Two-sided Dirac bounds for a quark with scalar confinement

In the continuum in three dimensions (ħ = c = 1, unit mass), the radial Dirac equations are G′ + κG/r = (1 + S + E − V)F and F′ − κF/r = (1 + S − E + V)G, with V = −0.7/r and S = 0.05r^(3/2). The less singular solution is taken at r = 0. Bound the lowest level above −1 for κ = −1, κ = −2 and κ = 1. Errors are relative to E.

Bounds are rounded outwards (lower ones down, upper ones up). Errors come from the printed numbers.

Eliminating F shows that Q = ∫[(G′ + κG/r)²/(1 + S + E − V) + (1 + S − E + V)G²] dr vanishes on an eigenfunction. Its denominator is positive for E > −1, as V ≤ S. Completing the square with any guess y(r) for −F/G gives Q ≥ ∫(1 + y²)(L − E)G² dr, where L = V + ((1 + S)(1 − y²) + y′ − 2κy/r)/(1 + y²). So E ≥ inf L. Since Q falls as E rises, any G with Q < 0 at a trial energy puts a level below it (Talman's minimax). Averages are taken in G². From a simple start, and with coefficients from convex optimization, each step adds the term that does best and can be rounded and proved in interval arithmetic, with near ties going to the shorter formula. A few of the others, picked by rank, are compared with it, using unrounded and uncertified optima. The tables give L at a few radii, the lower bound's error, and the time to round and prove it. Errors are measured from the middle of a validated node count's interval.

Take κ = −1.
1. With y = 0.44, L = V + (0.8064(1 + S) + 0.88/r)/1.1936 ≥ 0.745, tightest at r ≈ 0.89.
2. Adding r/√(25 + r²) removes 85% of the error. That gain would be 94% as large with e^(−0.2r) and 35% with r/(0.04 + r²). With y = 0.4084 + 0.2r/√(25 + r²), y′ + 2y/r = 0.8168/r + 0.2(75 + 2r²)/(25 + r²)^(3/2) and L ≥ 0.775, tightest at r ≈ 1.4.
3. Adding r e^(−0.2r) removes 90% of the error. That gain would be 95% as large with e^(−0.5r) and 68% with r/(25 + r²). With y = 0.4085 + 0.35r/√(25 + r²) − 0.0379r e^(−0.2r), y′ + 2y/r = 0.817/r + 0.35(75 + 2r²)/(25 + r²)^(3/2) + 0.00758(r − 15)e^(−0.2r) and L ≥ 0.7797, tightest at r ≈ 0.50 and 1.8.
4. Adding e^(−0.2r) removes 68% of the error. That gain would be 97% as large with r/√(1 + r²) and 19% with r e^(−2r). With y = 0.68 + 0.187r/√(25 + r²) − 0.05846r e^(−0.2r) − 0.27163e^(−0.2r), y′ + 2y/r = 1.36/r + 0.187(75 + 2r²)/(25 + r²)^(3/2) + 0.011692(r − 15)e^(−0.2r) + 0.054326(r − 10)e^(−0.2r)/r and L ≥ 0.78004, tightest at r ≈ 0.81 and 2.4.
A node count gives 0.780201 < E < 0.780202.
step | L(0.2) | L(0.55) | L(1.2) | L(2.1) | L(4) | error | time
1 | 0.865 | 0.757 | 0.751 | 0.796 | 0.955 | 4.5% | 20 ms
2 | 0.7903 | 0.7822 | 0.7755 | 0.7785 | 0.8274 | 0.67% | 0.1 s
3 | 0.78033 | 0.77976 | 0.77990 | 0.77980 | 0.7941 | 0.064% | 0.2 s
4 | 0.78120 | 0.78015 | 0.78011 | 0.78008 | 0.78188 | 0.021% | 0.4 s
G = r e^(−1.2r) has ⟨V + S⟩ ≈ −0.76179 and ⟨1.2²/(1.792 + S − V)⟩ ≈ 0.55270, whose sum is below −0.208, so E ≤ 0.792 (1.5%). G = r^0.79 e^(−0.987r) has ⟨V + S⟩ ≈ −0.789562 and ⟨(0.21/r + 0.987)²/(1.7827 + S − V)⟩ ≈ 0.572153, whose sum is below −0.2173, so E ≤ 0.7827 (0.32%). The Schrödinger equation gives about 0.8883, rest mass included, which these bounds exclude even without the node count.

Take κ = −2.
1. With y = 0.33, L = V + (0.8911(1 + S) + 1.32/r)/1.1089 ≥ 1.156, tightest at r ≈ 2.3.
2. Adding r/√(100 + r²) removes 99% of the error. That gain would be 94% as large with e^(−0.1r). With y = 0.181 + 0.6321r/√(100 + r²), y′ + 4y/r = 0.724/r + 2.5284(125 + r²)/(100 + r²)^(3/2) and L ≥ 1.20973, tightest at r ≈ 2.0.
3. Adding r/(1 + r²) removes 64% of the error. That gain would be 47% as large with r e^(−r). With y = 0.188 + 0.62r/√(100 + r²) − 0.01184r/(1 + r²), y′ + 4y/r = 0.752/r + 2.48(125 + r²)/(100 + r²)^(3/2) − 0.01184(5 + 3r²)/(1 + r²)² and L ≥ 1.20995, tightest at r ≈ 2.0 and 3.6.
A node count gives 1.210075 < E < 1.210076.
step | L(0.8) | L(1.6) | L(2.5) | L(3.6) | L(5) | error | time
1 | 1.445 | 1.191 | 1.159 | 1.214 | 1.351 | 4.5% | 0.2 s
2 | 1.21314 | 1.20989 | 1.20989 | 1.21006 | 1.20979 | 0.029% | 0.1 s
3 | 1.21137 | 1.20996 | 1.20996 | 1.20996 | 1.21050 | 0.010% | 0.2 s
G = r² e^(−0.97r) has ⟨V + S⟩ ≈ −0.11754 and ⟨0.97²/(2.222 + S − V)⟩ ≈ 0.33874, whose sum is below 0.222, so E ≤ 1.222 (0.99%). G = r² e^(−1.34√(r² + 6.25)) has ⟨V + S⟩ ≈ −0.103704 and ⟨(1.34r/√(6.25 + r²))²/(2.2122 + S − V)⟩ ≈ 0.315824, whose sum is below 0.2122, so E ≤ 1.2122 (0.18%).

Take κ = 1.
1. With y = −0.5, L = V + (0.75(1 + S) + 1/r)/1.25 ≥ 0.72, tightest at r ≈ 1.4.
2. Adding r/√(4 + r²) removes 89% of the error. That gain would be 99% as large with r/(0.5 + r). With y = −1.16 + 1.44r/√(4 + r²), y′ − 2y/r = 2.32/r − 2.88(2 + r²)/(4 + r²)^(3/2) and L ≥ 1.115, tightest at r ≈ 0.75 and 2.7.
3. Adding 1/(0.5 + r) removes 55% of the error. That gain would be 91% as large with r e^(−5r). With y = −0.1 + 0.5r/√(4 + r²) − 1.09/(0.5 + r), y′ − 2y/r = 0.2/r − (2 + r²)/(4 + r²)^(3/2) + 4.36(1 + 3r)/(r(1 + 2r)²) and L ≥ 1.142, tightest at r ≈ 0.55 and 2.4.
A node count gives 1.16441 < E < 1.16442.
step | L(0.3) | L(1) | L(2) | L(3.2) | L(5) | error | time
1 | 0.94 | 0.73 | 0.73 | 0.80 | 0.96 | 38% | 20 ms
2 | 1.418 | 1.130 | 1.135 | 1.127 | 1.291 | 4.2% | 0.2 s
3 | 1.173 | 1.161 | 1.149 | 1.164 | 1.318 | 1.9% | 0.2 s
G = r² e^(−1.1r) has ⟨V + S⟩ ≈ −0.201201 and ⟨(3/r − 1.1)²/(2.1741 + S − V)⟩ ≈ 0.375200, whose sum is below 0.1741, so E ≤ 1.1741 (0.83%).

Without the node counts, the best bounds above put E(−2) − E(−1) between 0.4272 and 0.4322, and E(1) − E(−2) between −0.071 and −0.035, which fixes the sign of this spin–orbit splitting.